Eight s and d bosons between the U(5), O(6) and SU(3) limits: the lowest L = 2 level

In the interacting boson model of a nucleus, eight bosons occupy one s and five d states. With n_d the number of d bosons, d̃_m = (−1)^m d_(−m) and T_k = [d† × d̃] coupled to rank k,
H = 6 n_d − Q·Q, Q = d†s + s†d̃ − 0.6 (√7/2) T₂,
in units of the quadrupole strength. Bound E, the lowest energy with angular momentum L = 2.

After allowing for any numerical error, bounds are rounded outwards (lower ones down, upper ones up), and gaps come from the printed numbers. In the pair matrices, diagonal elements are rounded down, and the others away from zero.

Q = 0.4 Q′ + 0.6 Q″ mixes generators of O(6) and SU(3), so Q·Q = 0.4 Q′·Q′ + 0.6 Q″·Q″ − 0.42 T₂·T₂. In the labels σ of O(6) and τ of O(5), Q′·Q′ = σ(σ + 4) − τ(τ + 3), while Q″·Q″ = C/2 − 3L(L + 1)/8 with the SU(3) Casimir C = λ² + μ² + λμ + 3λ + 3μ, and T₂·T₂ = [4n_d(n_d + 5) − 4τ(τ + 3) + L(L + 1)]/14. So at L = 2, H = f − 0.4 σ(σ + 4) − 0.3 C, with f = 6.6 n_d + 0.12 n_d² + 0.28 τ(τ + 3) + 1.53, and E is at least the sum of the parts' minima. This L allows τ = 1, 2, 4, 5, 7, … with n_d = τ, τ + 2, …, and f is least at n_d = 1, τ = 1. With σ ≤ 8 and C ≤ 16·19 (at λ = 16, μ = 0), E ≥ 9.37 − 38.4 − 91.2 ≥ −120.23. The first two parts both conserve τ, and together are tridiagonal in n_d, since σ(σ + 4) = 8·12 − P†P with P = d̃·d̃ − s². At τ = 1 the diagonal is (−12.23, −1.27, 17.05, 42.73) and the off-diagonal −0.4·(√588, √720, √396), with no eigenvalue below −18.84. Next, τ = 2 has none below −13.33, τ = 4 none below 1.98 and τ = 5 none below 11.65, nor do the remaining τ. So E ≥ −18.84 − 91.2 ≥ −110.04.

H is also a sum over 28 pairs, once one-body terms are shared among 7 partners. On the pair states (s², d²) of spin 0, (sd, d²) of spin 2 and d² of spin 4, the pair Hamiltonian, rounded so that its lowest eigenvalues can only fall, is [−1.4286, −4.4722; −4.4722, −0.0115], [−2.09, 2.245; 2.245, 1.5185] and 0.8885, with lowest eigenvalues ≥ −5.2481, −3.166 and 0.8885. So E ≥ 28·(−5.2481) ≥ −146.95. Fixing ⟨L·L⟩ = 6 gives −101.98. That optimum is no state, since its unrounded moments give ⟨|d†s − s†d̃|²⟩ ≈ −54 and ⟨T₃·T₃⟩ ≈ −8.0.

Squares of one-body operators can't be negative, so they can be subtracted from H first, as can any multiple of L·L − 6, which vanishes in this sector. The best choice, rounded, is O₁†·O₁ + 0.447 (L·L − 6), with O₁ = −0.26 d†s + 0.42 s†d̃ + 0.07 (√7/2) T₂. The pair matrices become [−1.4294, −3.9838; −3.9838, 4.612], [−2.6961, 2.2241; 2.2241, 3.4808] and −3.4157, with lowest eigenvalues ≥ −3.4083, −3.4136 and −3.4157. So E ≥ 28·(−3.4157) ≥ −95.64. Unrounded, the bound is −95.52. Reoptimized, it falls to −96.48 without the squares of rank 2, while any other one kind can be left out to these digits.

The lowest L = 2 states of the three symmetry limits, and diagonalization (95 states), give upper bounds. The relaxations' moments are uncertified.
source | bound on E | ⟨n_d⟩ | ⟨n_d²⟩ | ⟨Q·Q⟩
U(5) vibrator | ≤ −44.62 | 1.00 | 1.00 | 50.63
O(6) γ-soft rotor | ≤ −76.93 | 3.33 | 13.25 | 96.94
SU(3) rotor | ≤ −85.14 | 5.04 | 27.40 | 115.41
diagonalization | ≤ −93.61 | 3.67 | 15.61 | 115.62
with squares (30 ms) | ≥ −95.52 | 3.49 | 16.37 | 116.43
pairs and L·L (20 ms) | ≥ −101.98 | 2.96 | 23.67 | 119.72
So −95.52 ≤ E ≤ −93.61, with the lower bound from the unrounded squares, which aren't printed. Relative to the quadrupole energy 115.62, the gaps are 23% for the separate Casimirs, 14% for the tridiagonal bound, 7.2% for pairs with ⟨L·L⟩ fixed and 1.7% with squares.

Two lower bounds and the upper bound, for even L up to 8:
L | tridiagonal | with squares | E ≤
0 | −115.50 | −98.20 | −96.68
2 | −110.04 | −95.52 | −93.61
4 | −100.96 | −89.27 | −86.68
6 | −88.38 | −79.43 | −76.13
8 | −72.39 | −65.99 | −62.17
E(2) − E(0) lies between 1.16 and 4.59, and the ratio [E(4) − E(0)]/[E(2) − E(0)] between 1.94 and 8.63.